A waveguide of width 5 with four bulges

x | 0 | 2 | 6 | 9 | 15 | 17 | 21 | 23 | 25 | 28 | 32 | 36
ceiling | 5 | 4 | 6 | 5 | 7 | 10 | 9 | 10 | 9 | 10 | 7 | 5
floor | 0 | 0 | 0 | 0 | 0 | 0 | 0 | 0 | 0 | 0 | 0 | 0

Two hard walls run straight between these heights, and level beyond them. Bound the eigenvalues λₙ of −∇² below the continuum.

Bounds are rounded outwards (lower ones down, upper ones up), and all levels with the potential V are rounded down. Gaps and percentages come from the printed numbers.

The continuum's edge is π²/25 = 0.3947842. A cross-section of width w costs at least V = π²/w², so the lowest level of −f″ + Vf is a lower bound. Trial states f(x) times the local transverse ground state instead see W = V + (π²(a² + ab + b²)/3 + (a − b)²/4)/w², where a and b are the floor's and ceiling's slopes. So every level of −f″ + Wf is an upper bound (Born–Huang).

x | w | a, b | Ww²
0 to 2 | 5 to 4 | 0, −1/2 | 13π²/12 + 1/16 = 10.75
2 to 6 | 4 to 6 | 0, 1/2 | 13π²/12 + 1/16 = 10.75
6 to 9 | 6 to 5 | 0, −1/3 | 28π²/27 + 1/36 = 10.26
9 to 15 | 5 to 7 | 0, 1/3 | 28π²/27 + 1/36 = 10.26
15 to 17 | 7 to 10 | 0, 3/2 | 7π²/4 + 9/16 = 17.83
17 to 21 | 10 to 9 | 0, −1/4 | 49π²/48 + 1/64 = 10.09
21 to 23 | 9 to 10 | 0, 1/2 | 13π²/12 + 1/16 = 10.75
23 to 25 | 10 to 9 | 0, −1/2 | 13π²/12 + 1/16 = 10.75
25 to 28 | 9 to 10 | 0, 1/3 | 28π²/27 + 1/36 = 10.26
28 to 32 | 10 to 7 | 0, −3/4 | 19π²/16 + 9/64 = 11.86
32 to 36 | 7 to 5 | 0, −1/2 | 13π²/12 + 1/16 = 10.75

At the energy edge − κ², the solution that decays on the left starts with f′/f = κ. By Sturm, a level lies lower exactly if f has a node or ends with f′/f < −κ. In unit steps, integrate with each step's least V at κ = 0.52, and with its largest W at κ = 0.49. The integration carries unrounded values.

to x | w there | least V | f′/f | largest W | f′/f
1 | 9/2 | 0.395 | 0.520 | 0.531 | 0.575
2 | 4 | 0.487 | 0.577 | 0.672 | 0.682
3 | 9/2 | 0.487 | 0.595 | 0.672 | 0.710
4 | 5 | 0.395 | 0.545 | 0.531 | 0.640
5 | 11/2 | 0.326 | 0.486 | 0.430 | 0.563
6 | 6 | 0.274 | 0.430 | 0.356 | 0.492
7 | 17/3 | 0.274 | 0.406 | 0.320 | 0.442
8 | 16/3 | 0.307 | 0.418 | 0.361 | 0.449
9 | 5 | 0.347 | 0.450 | 0.411 | 0.484
10 | 16/3 | 0.347 | 0.463 | 0.411 | 0.498
11 | 17/3 | 0.307 | 0.443 | 0.361 | 0.471
12 | 6 | 0.274 | 0.412 | 0.320 | 0.434
13 | 19/3 | 0.246 | 0.379 | 0.285 | 0.395
14 | 20/3 | 0.222 | 0.346 | 0.256 | 0.356
15 | 7 | 0.201 | 0.315 | 0.231 | 0.320
16 | 17/2 | 0.137 | 0.249 | 0.364 | 0.397
17 | 10 | 0.099 | 0.178 | 0.247 | 0.351
18 | 39/4 | 0.099 | 0.129 | 0.106 | 0.222
19 | 19/2 | 0.104 | 0.096 | 0.112 | 0.146
20 | 37/4 | 0.109 | 0.074 | 0.118 | 0.095
21 | 9 | 0.115 | 0.060 | 0.125 | 0.059
22 | 19/2 | 0.109 | 0.043 | 0.133 | 0.035
23 | 10 | 0.099 | 0.016 | 0.119 | −0.001
24 | 19/2 | 0.099 | −0.010 | 0.119 | −0.037
25 | 9 | 0.109 | −0.025 | 0.133 | −0.062
26 | 28/3 | 0.113 | −0.037 | 0.127 | −0.096
27 | 29/3 | 0.106 | −0.058 | 0.118 | −0.148
28 | 10 | 0.099 | −0.089 | 0.110 | −0.227
29 | 37/4 | 0.099 | −0.127 | 0.139 | −0.315
30 | 17/2 | 0.115 | −0.156 | 0.164 | −0.446
31 | 31/4 | 0.137 | −0.170 | 0.197 | −0.721
32 | 7 | 0.164 | −0.157 | 0.242 | −2.125
33 | 13/2 | 0.201 | −0.096 | 0.255 | node
34 | 6 | 0.234 | 0.010 | 0.299 | –
35 | 11/2 | 0.274 | 0.152 | 0.356 | –
36 | 5 | 0.326 | 0.298 | 0.430 | –

The first ends above −0.52 with no node, so no level is below 0.1243. The second has a node, so λ₁ ≤ 0.1547. These and finer steps give these levels, where with V only the first is a bound:

step | levels with V | with W
1 | 0.1266, 0.1849, 0.2666, 0.3392, 0.3819 | 0.1521, 0.2295, 0.3256, 0.38593
1/4 | 0.1310, 0.1915, 0.2759, 0.3508, 0.39331 | 0.1465, 0.2200, 0.3116, 0.3738
1/32 | 0.1324, 0.1936, 0.2788, 0.3541 | 0.1450, 0.2174, 0.3078, 0.3701

Cutting off a lead 1.5 widths down with a Robin wall of coefficient κ leaves a tail that costs at least its threshold minus κ². So λₙ is at least the smaller of that and the cut region's n-th level, which finite elements bound by Lehmann–Goerisch. The same functions, with tails that decay at the rate κ, give upper bounds. Binding is the edge minus the upper bound.

n | κ | lower | upper | binding/edge | gap/binding
1 | 0.5063 | 0.138375 | 0.138376 | 64.9% | 0.00039%
2 | 0.4328 | 0.207355 | 0.207356 | 47.5% | 0.00053%
3 | 0.3188 | 0.293119 | 0.293120 | 25.8% | 0.00098%
4 | 0.1866 | 0.359948 | 0.359950 | 8.82% | 0.0057%

Neumann cuts at x = 0 and 36 leave level 5 at or above 0.4071, so exactly four levels lie below the edge. Of the binding energies of the first four, in steps of 1/32, V gives 102%, 107%, 114% and 117%, and W gives 97%, 95%, 86% and 71%.